Zero-point energy of ²⁰⁵Tl²⁷Al from local energies

The ³Σ⁻ state of ²⁰⁵Tl²⁷Al, not rotating and with electron spin ignored, is modelled in cm⁻¹ on the whole line by

H = −1.195 d²/dx² + V, V = 10920y² + 300y³ + 600y⁴, y = 1 − e⁻ˣ < 1.

Here x = 1.3(r − 2.654) for a bond length r in Å, and the reduced mass 23.843 u gives the kinetic coefficient K = 1.195. V was fitted to CCSD(T)/def2-TZVPP energies from 2.39 to 3.14 Å (rms error 0.9 cm⁻¹ about its unrounded minimum) and made to keep a single well outside that range; the rounded numbers define H.

Enclose the lowest eigenvalue E₀, and test the spectroscopic formulas for ²⁰⁵Tl²⁷Al against it. All claims are about this model, not about experiment.

Bounds, including any figure marked "at least", are rounded outwards (lower ones down, upper ones up). Slacks and percentages come from the printed numbers.

Expanding, V = 10920(x² − 0.9725x³ + 0.5971x⁴ + …). Perturbation theory then gives levels Y₀₀ + ωₑ(v + ½) − ωₑxₑ(v + ½)², with ωₑ = 2√(1.195·10920) = 228.467941, ωₑxₑ = 1.048958 and Dunham's constant Y₀₀ = 0.020321.

A Morse curve D(y − η)² has levels (2v + 1)√(KD)(1 − η) − K(v + ½)². With D = 10890 and η = −9×10⁻⁵, V minus that curve is about −8.821×10⁻⁵ − 1.96y + 30y² + 300y³ + 600y⁴, which is at least −0.026 (lowest at y = 0.024). So

E₀ ≥ √(1.195·10890)·1.00009 − 1.195/4 − 0.026 ≥ 113.76.

For A = d/dx + W(y), H = K A†A + U with U = V − KW² + K(1 − y)dW/dy, so E₀ ≥ min U. A linear W repeats the Morse comparison. A term wy² in W would cancel the 300y³ at w ≈ 1.31, and keeps U bounded below for |w| < √(600/1.195) = 22.4. Take

W = −0.48628 + 95.61y + 1.31y²,
U ≈ 113.9714 − 0.004228y − 5.429y² + 0.6547y³ + 597.9y⁴.

U has minima 113.9591 at y = −0.068 and 113.9590 at y = 0.067, so E₀ ≥ 113.958. That removes 85% of the Morse bound's slack. It is still 0.034 under the best upper bound below, 113.9918612. In an uncertified grid solution the discarded K⟨A†A⟩ accounts for 2.9×10⁻⁵ cm⁻¹, and the rest is the mean of U above the bound.

From above, take φ = exp(−95.22x − 95.7e⁻ˣ). Integrating by parts, 191.4⟨yⁿ⁺¹⟩ = (0.96 − n)⟨yⁿ⟩ + n⟨yⁿ⁻¹⟩, so ⟨y⟩ = 0.005016, ⟨y²⟩ = 0.0052236122, ⟨y³⟩ = 2.403×10⁻⁵ and ⟨y⁴⟩ = 8.1619×10⁻⁵. The kinetic energy is 1.195·95.22/2, and

E₀ ≤ ⟨H⟩ ≈ 56.893950 + 57.041845 + 0.007208 + 0.048971, at most 113.99198.

The local energy Hφ/φ ≈ 114.086 − 4.574y − 24.4y² + 300y³ + 600y⁴ has variance σ² = 0.076718. Also V ≥ 10900(y + 0.0002)² − 0.2, which puts E₁ above 339.5. Temple's inequality, E₀ ≥ ⟨H⟩ − σ²/(E₁ − ⟨H⟩), then lowers ⟨H⟩ by 0.076718/(339.5 − 113.99198) ≈ 0.000340, to E₀ ≥ 113.99163.

Now multiply φ by a polynomial F(y). Any positive ψ gives Barta's bound E₀ ≥ min Hψ/ψ, which is the factorization with W = −ψ′/ψ; a linear program chooses F for it. Temple's bound uses the F of lowest energy (Ritz's). Each slack is the distance below 113.9918612, relative to the anharmonic shift |E₀ − ωₑ/2| = 0.242.

degree ≤ | Barta | slack | Temple | slack | Ritz (upper) | time
0 | 108.13 | 2420% | 113.99163 | 0.096% | 113.99198 | 200 ms
2 | 113.81 | 75% | 113.99166 | 0.083% | 113.99197 | 400 ms
4 | 113.944 | 20% | 113.9918599 | 0.00054% | 113.9918615 | 500 ms
6 | 113.9900 | 0.77% | 113.9918611 | 4.1×10⁻⁵% | 113.9918612 | 700 ms
8 | 113.991810 | 0.021% | 113.9918611 | 4.1×10⁻⁵% | 113.9918612 | 1.2 s

Barta's certificate for degree ≤ 6 is F = 1 + 0.006585y + 0.04033y² − 0.4023y³ − 0.964y⁴ − 0.64y⁵ + 0.96y⁶. Its local energy dips to 113.99002 at y = −0.145, 113.99001 at y = −0.013 and 113.99001 at y = 0.107, while φ has an rms width of 0.072 in y. Sturm's theorem shows that neither F nor (H − 113.99)(Fφ)/φ has a root with y ≤ 1.

Barta's bound passes Temple's for φ alone at degree 8. For ²⁰⁵Tl²⁷Al the best enclosure is 113.9918611 ≤ E₀ ≤ 113.9918612 cm⁻¹. Hence ωₑ/2 = 114.234 is too high by at least 0.24, ωₑ/2 − ωₑxₑ/4 = 113.9717 is too low by at least 0.020 and ωₑ/2 − ωₑxₑ/4 + Y₀₀ = 113.992052 is too high by at least 0.00019.

Gaps and ratios use the printed bounds unless stated. Intermediate decimals and uncertified values are each rounded from full precision. The final lower bound is the table's at degree 6, and the worked certificates are lower rungs.